When does the well e^(−r) + 4e^(−2r) first bind in the s wave? Pointwise and averaged bounds

Take H = −∇² − g v(r) (ħ = 1, mass ½) in the continuum in three dimensions, with v(r) = e^(−r) + 4e^(−2r). Bound states with ℓ = 0 appear at g = g₁, g₂, …. Write the radial function at zero energy as f/r, and bound g₁ by iterating from f₀ = 1 − e^(−r). Compare the start 1 − e^(−2r), and the case of v multiplied by e^(−r).

Bounds are rounded outwards (lower ones down, upper ones up), and Temple's parameter ρ is rounded down. Errors and gaps come from the printed numbers.

Let h = Gf be the bounded solution of −h″ = v f with h(0) = 0. G has a positive kernel and eigenvalues 1/gⱼ, so g₁ lies between the extremes of f/Gf for any positive f (Collatz–Wielandt). Put fₙ₊₁ = Gfₙ.

v f₀ = e^(−r) + 3e^(−2r) − 4e^(−3r)
f₁ = 47/36 − e^(−r) − 3e^(−2r)/4 + 4e^(−3r)/9
f₀/f₁ has an interior minimum just above 0.736 at r ≈ 1.1, and has its maximum, from the slopes, 1/(7/6) = 6/7 ≈ 0.85714 at r = 0.
v f₁ = 47e^(−r)/36 + 38e^(−2r)/9 − 19e^(−3r)/4 − 23e^(−4r)/9 + 16e^(−5r)/9
f₂ = 6281/3600 − 47e^(−r)/36 − 19e^(−2r)/18 + 19e^(−3r)/36 + 23e^(−4r)/144 − 16e^(−5r)/225
f₁/f₂ has an interior minimum just above 0.74606 at r ≈ 1.2, and has its maximum, from the slopes, (7/6)/(31/20) = 70/93 ≈ 0.75269 at r = 0.

G is symmetric, so aᵢ₊ⱼ = ∫₀^∞ v fᵢ fⱼ dr depends only on i + j, and each aₖ/aₖ₊₁ is a Rayleigh quotient above g₁.
a₀ = 1 + 1 − 7/3 + 1 = 2/3 ≈ 0.6666667
a₁ = 47/36 + 35/24 − 323/108 + 79/144 + 13/15 − 8/27 = 1927/2160 ≈ 0.8921296, a₀/a₁ = 1440/1927 ≈ 0.7472756
a₂ = 2257/1890 ≈ 1.194180, a₁/a₂ = 13489/18056 ≈ 0.7470647
a₃ ≈ 1.59853477, a₂/a₃ = 2635200/3527491 ≈ 0.7470466
a₄ ≈ 2.13981092, a₃/a₄ ≈ 0.7470449

Temple's inequality needs a number ρ ≤ g₂. Here Tr G = ∫ r v dr = 2, so g₁ ≤ a₁/a₂ ≤ 0.7471 gives g₂ ≥ 1/(2 − 1/0.7471) ≥ 1.51. With ρ = 1.51, g₁ ≥ (ρaₖ₊₁ − aₖ)/(ρaₖ₊₂ − aₖ₊₁) if the numerator is positive, and k = 0 gives about 0.680449/0.911082. The row for fₙ gives the extremes of fₙ₋₁/fₙ, and then Temple's lower and Rayleigh's upper bound from the unrounded moments up to a₂ₙ, each pair with its relative gap.

iterate | least ratio | greatest | gap/g₁ | Temple | Rayleigh | gap/g₁
f₁ | 0.736 | 0.858 | 16% | 0.74685 | 0.747065 | 0.029%
f₂ | 0.74606 | 0.7527 | 0.89% | 0.7470432 | 0.74704487 | 0.00022%

A validated node count gives 0.747044667 < g₁ < 0.747044668, and g₂ ≈ 3.614. Measured from the middle of that interval, the last step divided the least ratio's error by 11 and Rayleigh's by 100. Knowing g₂ ≥ 3.61 would raise Temple's bound at f₂ to 0.74704442, and cut its error from 0.00020% to 0.000033%.

Starting instead from f₀ = 1 − e^(−2r):
v f₀ = e^(−r) + 4e^(−2r) − e^(−3r) − 4e^(−4r)
f₁ = 59/36 − e^(−r) − e^(−2r) + e^(−3r)/9 + e^(−4r)/4
f₀/f₁ has its minimum 1/(59/36) = 36/59 ≈ 0.61017 at r = ∞, and has its maximum, from the slopes, 2/(5/3) = 6/5 = 1.2 at r = 0. Indeed f₀ − (36/59)f₁ = z(1 − z)(36 + 13z + 9z²)/59 ≥ 0, with z = e^(−r).
v f₁ = 59e^(−r)/36 + 50e^(−2r)/9 − 5e^(−3r) − 35e^(−4r)/9 + 25e^(−5r)/36 + e^(−6r)
f₂ = 329/144 − 59e^(−r)/36 − 25e^(−2r)/18 + 5e^(−3r)/9 + 35e^(−4r)/144 − e^(−5r)/36 − e^(−6r)/36
f₁/f₂ has its minimum (59/36)/(329/144) = 236/329 ≈ 0.71733 at r = ∞, and has its maximum, from the slopes, (5/3)/(25/12) = 4/5 = 0.8 at r = 0. Indeed f₁ − (236/329)f₂ = z(1 − z)(520 + 509z − 342z² − 118z³ − 59z⁴)/2961 ≥ 0, with z = e^(−r).
a₀ = 1 + 2 − 2/3 − 2 + 1/5 + 2/3 = 6/5 = 1.2
a₁ = 59/36 + 25/9 − 239/108 − 85/36 + 41/36 + 22/27 − 25/252 − 1/8 = 2377/1512 ≈ 1.572090, a₀/a₁ = 9072/11885 ≈ 0.7633151
a₂ = 95041/45360 ≈ 2.095260, a₁/a₂ = 71310/95041 ≈ 0.7503078
So a₁/a₂ gives g₁ ≤ 0.7504, an error of 0.45% instead of 0.0027%, and f₁/f₂ lies between 0.717 and 0.800, a gap of 11% instead of 0.89%.

For v multiplied by e^(−r), from f₀ = 1 − e^(−r):
v f₀ = e^(−2r) + 3e^(−3r) − 4e^(−4r)
f₁ = 1/3 − e^(−2r)/4 − e^(−3r)/3 + e^(−4r)/4
f₀/f₁ has an interior minimum just above 1.9 at r ≈ 0.24, and has its maximum 1/(1/3) = 3 at r = ∞.
v f₁ = e^(−2r)/3 + 4e^(−3r)/3 − e^(−4r)/4 − 4e^(−5r)/3 − 13e^(−6r)/12 + e^(−7r)
f₂ = 107843/705600 − e^(−2r)/12 − 4e^(−3r)/27 + e^(−4r)/64 + 4e^(−5r)/75 + 13e^(−6r)/432 − e^(−7r)/49
f₁/f₂ has its minimum, from the slopes, (1/2)/(1231/5040) = 2520/1231 ≈ 2.0471 at r = 0, and has its maximum (1/3)/(107843/705600) = 235200/107843 ≈ 2.1809 at r = ∞. Indeed f₁ − (2520/1231)f₂ = (1 − z)³(21151 + 63453z + 44796z² − 65900z³ − 43200z⁴)/1034040 ≥ 0, with z = e^(−r).
a₀ = 1/2 + 2/3 − 7/4 + 4/5 = 13/60 ≈ 0.2166667
a₁ = 1/6 + 1/3 − 19/48 − 13/60 + 1/24 + 25/84 − 1/8 = 57/560 ≈ 0.1017857, a₀/a₁ = 364/171 ≈ 2.128655
a₂ = 96367/1995840 ≈ 0.04828393, a₁/a₂ = 203148/96367 ≈ 2.108066
a₃ ≈ 0.02294057, a₂/a₃ ≈ 2.104740
a₄ ≈ 0.01090260, a₃/a₄ ≈ 2.104138
Tr G = 25/36 ≈ 0.69444 and g₁ ≤ a₁/a₂ ≤ 2.109 allow ρ = 4.53. Temple's quotient at f₂ is about 0.0556368/0.0264482, so the moments give 2.10361 ≤ g₁ ≤ 2.10414, while f₁/f₂ lies between 2.047 and 2.181. These gaps are 0.025% and 6.4% of the node count's g₁ ≈ 2.104.